Matching powers in a factorization for a Morse-like well

(a) A particle on the line has H = −d²/dx² + V with V = (1/4)e^(−4x) + 2e^(−3x) + 2e^(−2x) − 6e^(−x) (ħ²/2m = 1). E₀ is its lowest energy. Choose the factorization so as to cancel as much of V as possible. Does it give E₀ exactly?
(b) As in (a), with V = 4e^(−4x) + 8e^(−3x) − 4e^(−2x) − 6e^(−x).
(c) As in (a), with V = 9e^(−4x) + 12e^(−3x) − 8e^(−2x) − 6e^(−x).

Bounds are rounded outwards (lower ones down, upper ones up). Percentages come from the rounded numbers as printed.

(a) Put y = e^(−x) > 0, so that y′ = −y and V = y⁴/4 + 2y³ + 2y² − 6y.

For real W(x), integrating ‖ψ′ + Wψ‖² by parts gives H = A†A + U, with A = d/dx + W and U = V + W′ − W². As A†A ≥ 0, E₀ ≥ inf U, and a number lies under U if the difference can be written with no negative term. Take W = ay² + by + k, and cancel the coefficients in U of
  y⁴: 1/4 − a² = 0, take a = −1/2
  y³: 2 − 2ab = b + 2 = 0, so b = −2
  y²: −2ak − b² − 2a + 2 = k − 1 = 0, so k = 1

With W = −y²/2 − 2y + 1,
  W′ = y² + 2y and W² = y⁴/4 + 2y³ + 3y² − 4y + 1
  U = −1
is constant. A annihilates χ = exp(−∫W), and W runs from −∞ to 1, so χ decays at both ends. So E₀ = −1 exactly.

For comparison: take ψ = φ = y^(5/4) e^(−11y/4), so that ψ′/φ = 11y/4 − 5/4. Averaging over the normalized φ², ⟨yⁿ⁺¹⟩/⟨yⁿ⟩ = (2n + 5)/11, so ⟨y⟩ = 5/11, ⟨y²⟩ = 35/121, ⟨y³⟩ = 315/1331 and ⟨y⁴⟩ = 315/1331. Then
  kinetic = ⟨121y²/16 − 55y/8 + 25/16⟩ = 35/16 − 25/8 + 25/16 = 5/8
  potential = ⟨y⁴/4 + 2y³ + 2y² − 6y⟩ = 315/5324 + 630/1331 + 70/121 − 30/11 = −8605/5324
and E₀ ≤ 5/8 − 8605/5324 < −0.99126. That is too high by 0.87% of the binding energy.

(b) Put y = e^(−x) > 0, so that y′ = −y and V = 4y⁴ + 8y³ − 4y² − 6y.

Take W = ay² + by + k, and cancel the coefficients in U of
  y⁴: 4 − a² = 0, take a = −2
  y³: 8 − 2ab = 4b + 8 = 0, so b = −2
  y²: −2ak − b² − 2a − 4 = 4k − 4 = 0, so k = 1

With W = −2y² − 2y + 1,
  W′ = 4y² + 2y and W² = 4y⁴ + 8y³ − 4y + 1
  U = −1
is constant. A annihilates χ = exp(−∫W), and W runs from −∞ to 1, so χ decays at both ends. So E₀ = −1 exactly.

For comparison: take ψ = (1 + 5y)φ with φ = y e^(−9y/2), so that ψ′/φ = 45y²/2 − 11y/2 − 1. Averaging over the normalized φ², ⟨yⁿ⁺¹⟩/⟨yⁿ⟩ = (n + 2)/9, so ⟨y⟩ = 2/9, ⟨y²⟩ = 2/27, ⟨y³⟩ = 8/243, ⟨y⁴⟩ = 40/2187, ⟨y⁵⟩ = 80/6561 and ⟨y⁶⟩ = 560/59049. Then
  norm = ⟨25y² + 10y + 1⟩ = 50/27 + 20/9 + 1 = 137/27
  kinetic = ⟨2025y⁴/4 − 495y³/2 − 59y²/4 + 11y + 1⟩ = 250/27 − 220/27 − 59/54 + 22/9 + 1 = 187/54
  potential = ⟨100y⁶ + 240y⁵ − 16y⁴ − 182y³ − 64y² − 6y⟩ = 56000/59049 + 6400/2187 − 640/2187 − 1456/243 − 128/27 − 4/3 = −500956/59049
and E₀ ≤ (187/54 − 500956/59049)/(137/27) < −0.989. That is too high by 1.1% of the binding energy.

(c) Put y = e^(−x) > 0, so that y′ = −y and V = 9y⁴ + 12y³ − 8y² − 6y.

Take W = ay² + by + k, and cancel the coefficients in U of
  y⁴: 9 − a² = 0, take a = −3
  y³: 12 − 2ab = 6b + 12 = 0, so b = −2
  y²: −2ak − b² − 2a − 8 = 6k − 6 = 0, so k = 1

With W = −3y² − 2y + 1,
  W′ = 6y² + 2y and W² = 9y⁴ + 12y³ − 2y² − 4y + 1
  U = −1
is constant. A annihilates χ = exp(−∫W), and W runs from −∞ to 1, so χ decays at both ends. So E₀ = −1 exactly.

For comparison: take ψ = (1 + 5y)φ with φ = y e^(−5y), so that ψ′/φ = 25y² − 5y − 1. Averaging over the normalized φ², ⟨yⁿ⁺¹⟩/⟨yⁿ⟩ = (n + 2)/10, so ⟨y⟩ = 1/5, ⟨y²⟩ = 3/50, ⟨y³⟩ = 3/125, ⟨y⁴⟩ = 3/250, ⟨y⁵⟩ = 9/1250 and ⟨y⁶⟩ = 63/12500. Then
  norm = ⟨25y² + 10y + 1⟩ = 3/2 + 2 + 1 = 9/2
  kinetic = ⟨625y⁴ − 250y³ − 25y² + 10y + 1⟩ = 15/2 − 6 − 3/2 + 2 + 1 = 3
  potential = ⟨225y⁶ + 390y⁵ − 71y⁴ − 218y³ − 68y² − 6y⟩ = 567/500 + 351/125 − 213/250 − 654/125 − 102/25 − 6/5 = −3711/500
and E₀ ≤ (3 − 3711/500)/(9/2) = −737/750 < −0.9826. That is too high by 1.7% of the binding energy.